The second electron miniband of an InAs/InP superlattice with three layers in 11 nm

At zero in-plane momentum, an electron's envelope u(z) has H = −(d/dz) p (d/dz) + V, with p = (38.1/m) meV nm² for a relative mass m. These model layers repeat without end:

layer | material | d (nm) | V (meV) | m
1 | InP | 3.5 | 600 | 0.08
2 | InAs | 5 | 0 | 0.023
3 | InAs0.5P0.5 | 2.5 | 300 | 0.05

Enclose miniband 2 for all Bloch vectors, in meV.

All bounds are rounded outwards (lower ones down, upper ones up). Widths, gaps and percentages come from the printed bounds.

A free (Neumann) cut lets u jump, so it can only lower the levels. A hard (Dirichlet) one forces u = 0, and can only raise them. Neither leaves any dependence on the Bloch vector. Cutting all three interfaces leaves boxes with levels V + p(jπ/d)², from j = 0 if free and j = 1 if hard. Here p ≈ 476.25, 1656.52, 762.00 and pπ²/d² ≈ 383.71, 653.97, 1203.3. Rounded outwards, the free levels start 0, 300, 600 and the hard ones 654, 984, 1504.

Each level is certified by a count. A layer's solution with end values u and w gives ⟨H − E⟩ = a(u² + w²) − 2buw, where q = √(|E − V|/p), a = pq cot qd and b = pq/sin qd (hyperbolic if E < V). Adding these forms gives an exact Schur complement, a cyclic matrix in which neighbouring interfaces couple by −b (the last by +b if u is antiperiodic). So the levels below E number Σ ⌊qd/π⌋, over layers with E > V, plus that matrix's negative pivots (Wittrick–Williams).

By Floquet theory the bottom of miniband 2 is the second antiperiodic level. At E = 504.4, with p and q unrounded in the later columns:

layer | E − V | q | qd | a | b
1 | −95.6 | 0.4480 | 1.568 | 232.7591 | 92.9909
2 | 504.4 | 0.5518 | 2.759 | −2271.7588 | 2448.7625
3 | 204.4 | 0.5179 | 1.295 | 111.7757 | 410.1788

From the interface before layer 1, the diagonal is 344.5348, −2038.9997, −2159.9831 and the corner entry 410.1788. These rounded entries have pivots 345, −2064, 0.058, of the same signs as the exact ones, so the count is 0 + 1 = 1 and the bottom is above 504.4.

The top of miniband 2 is the second periodic level. At E = 562.6:

layer | E − V | q | qd | a | b
1 | −37.4 | 0.2802 | 0.981 | 177.140 | 116.477
2 | 562.6 | 0.5828 | 2.914 | −4165.890 | 4276.283
3 | 262.6 | 0.5870 | 1.468 | 46.324 | 449.719

From the interface before layer 1, the diagonal is 223.464, −3988.750, −4119.566 and the corner entry −449.719. These rounded entries have pivots 223, −4049, −0.17, of the same signs as the exact ones, so the count is 0 + 2 = 2 and the top is below 562.6.

Bisecting on the same count gives the levels for each choice of cut:

cut at | bottom ≥ | top ≤ | excess over the last row's width | time
every interface | 300 | 984 | 1075% | –
middle of layer 1 only | 503.2 | 563.4 | 3.5% | 45 ms on average
middle of layer 2 only | 149 | 673 | 800% | –
middle of layer 3 only | 472 | 725 | 335% | –
no cut | 504.40 | 562.59 | – | 39 ms

The free cut in layer 1 loses about 1.2 at the bottom. Adding γu² just after it and subtracting γu² just before it changes nothing in the uncut crystal, but makes the bound 504.12 at γ = −23, 504.40 at γ = −45 and 503.15 at γ = −90 meV nm. These γ are chosen from the uncut crystal's edge state, as about half, once and twice its p(du/dz)/u ≈ −45.1 there.

With no cut, the bottom is also at most 504.41 and the top at least 562.58, so the width lies in [58.17, 58.19]. Miniband 1 ends in [137.95, 137.96], so the gap below lies in [366.44, 366.46]. Miniband 3 starts in [729.37, 729.38], so the gap above lies in [166.78, 166.80].